An acceptor in a cubic valence band without spin–orbit coupling

The Luttinger parameters are γ₁ = 1, γ₂ = 0.05 and γ₃ = 0.2. With spin-1 matrices J, in effective atomic units, H = 0.6p² − 0.15Σ_a p_a²J_a² − 0.6Σ_(a<b) p_ap_b(J_aJ_b + J_bJ_a) − 1/r. Enclose E, the lowest level with F_z = L_z + J_z ≡ 1 mod 4 and even parity, in the 3D continuum.

Bounds, including intermediate ones, are rounded outwards (lower ones down, upper ones up); even an exact value may get a small safety margin. Gaps and percentages come from the printed numbers.

The bands' inverse masses are 0.9 and 1.2 along [001], and 0.6 and 1.8 along [111]. The kinetic energy is ½p·Gp for a 9×9 matrix G, whose symmetric choice has eigenvalues 0.3 (×3), 0.6 (×2), 1.5 (×3) and 2.4. The momenta commute, so 0.15iε_abc J_c can be added to G_ab for free, which makes them 0.45 (×5), 1.35 (×3) and 2.7.

The kinetic energy is at least 0.2245p², and the sector's lowest Coulomb level has n = 1, so E ≥ −1/(2·0.449·1²) ≥ −1.1136. From above, the trial function e^(−λr) with nℓ, m, spin = 1s, 0, 1 has ⟨H⟩ = 0.5λ² − λ, and λ = 1 gives E ≤ −0.5.

To prove E ≥ ε, show that H − ε has no negative eigenvalue. For a share t of the kinetic energy, write H − ε = [t(p² + λ²)/2 − 1/r] + W. The bracket is diagonal in the Sturmians, which are Coulomb functions with the common exponent λ and ⟨1/r⟩ = 1. Its entries are tλn − 1, with n = radial nodes + ℓ + 1, so only the first few are negative. W is a sum of squares ‖Xψ‖². Projecting each Xψ on a few Sturmians can only lower it, and leaves a finite matrix (Bazley–Fox).

Take t = 0.44, λ = 1.8 and ε = −0.7129, so that W = ½p·(G − 0.44)p + 0.0001. Drop the last term, which is positive. Let c₁ to c₇ be ψ's coefficients on (nℓ, m, spin) = (1s, 0, 1), (2s, 0, 1), (3s, 0, 1), (3d, 2, −1), (3d, 1, 0), (3d, 0, 1), (3d, −2, −1). The bracket is nonnegative on all others, and on these it gives
  −0.208c₁² + 0.584c₂² + 1.376c₃² + 1.376c₄² + 1.376c₅² + 1.376c₆² + 1.376c₇².
Projected on n ≤ 2, the term in p·(G − t)p adds
  0.3780(c₁ − (√3/3)c₃ + (25/28)c₄ − (5√2/7)c₅ + (5√6/84)c₆ − (15/28)c₇)²
  + 0.3827(c₄ − 0.3564c₅ + 0.5915c₆ + 0.4725c₇)²
  + 0.1147(c₅ + 1.529c₆ − 1.222c₇)²
  + 0.04908(c₆ − 0.5822c₇)²
  + 0.03225(c₇)².
The sum has the diagonal 0.170, 0.584, 1.50, 2.06, 1.93, 1.84, 1.79. Eliminating c₇ down to c₁ gives the pivots 1.79, 1.82, 1.92, 1.90, 1.46, 0.584, 0.027. With no negative pivots, E ≥ −0.7129.

Now every square is projected on n ≤ N + 1 and ℓ ≤ max ℓ + 1. The upper bound is Rayleigh–Ritz's on n ≤ N, with its own λ, and both are checked in interval arithmetic.
N | max ℓ | functions | λ | t | lower | upper | gap/binding | seconds, given λ
1 | 0 | 1 | 1.8 | 0.42 | −0.687 | −0.500 | 0.31 | 0.1
2 | 1 | 2 | 1.7 | 0.44 | −0.665 | −0.500 | 0.28 | 0.09
3 | 2 | 7 | 1.7 | 0.42 | −0.616 | −0.581 | 0.059 | 0.09
5 | 4 | 24 | 1.7 | 0.41 | −0.6016 | −0.5917 | 0.017 | 0.1
7 | 5 | 48 | 1.7 | 0.41 | −0.5973 | −0.5927 | 0.0077 | 0.1
10 | 6 | 124 | 1.7 | 0.41 | −0.5951 | −0.59352 | 0.0027 | 0.1
14 | 7 | 212 | 1.7 | 0.41 | −0.59425 | −0.59363 | 0.0010 | 0.2
20 | 8 | 500 | 1.7 | 0.41 | −0.59390 | −0.59368 | 3.7e-4 | 2
24 | 9 | 640 | 1.7 | 0.41 | −0.59381 | −0.59368 | 2.2e-4 | 2
The binding energy obeys 0.59368 ≤ −E ≤ 0.59381, and relative gaps use its lower end. The earlier lower bounds fall short of the best upper one by 88% (G's least eigenvalue) and 20% (the worked projection).

Keeping only the lowest angular momenta, at N = 14 and the same λ, with t searched afresh:
max ℓ | its weight in ψ at N = 24 (uncertified) | lower | upper
0 | 0.9293 | −0.638 | −0.499
2 | 0.0673 | −0.5969 | −0.5868
4 | 0.0033 | −0.59440 | −0.59318

The best Ritz function's moments (uncertified), with the first trial's in brackets, are ⟨1/r⟩ ≈ 1.19 (1.00), ⟨r⟩ ≈ 1.30 (1.50), ⟨p²⟩ ≈ 1.63 (1.00), ⟨J_z⟩ ≈ 0.896 (1.00) and ⟨J_z²⟩ ≈ 0.966 (1.00).

Other levels, bounded the same way:
sector | level | lower | upper | level − E ≥ | ≤
F_z ≡ 0 mod 4, even | 1 | −0.59384 | −0.59368 | −0.00016 | 0.00013
F_z ≡ 1 mod 4, odd | 1 | −0.18616 | −0.18614 | 0.40752 | 0.40767
F_z ≡ 0 mod 4, odd | 1 | −0.18616 | −0.18614 | 0.40752 | 0.40767

Varying a factor on γ₂ and γ₃:
factor | binding at least | at most
0.3 | 0.50771 | 0.50782
0.6 | 0.53092 | 0.53104
0.9 | 0.57347 | 0.57362
1 | 0.59368 | 0.59381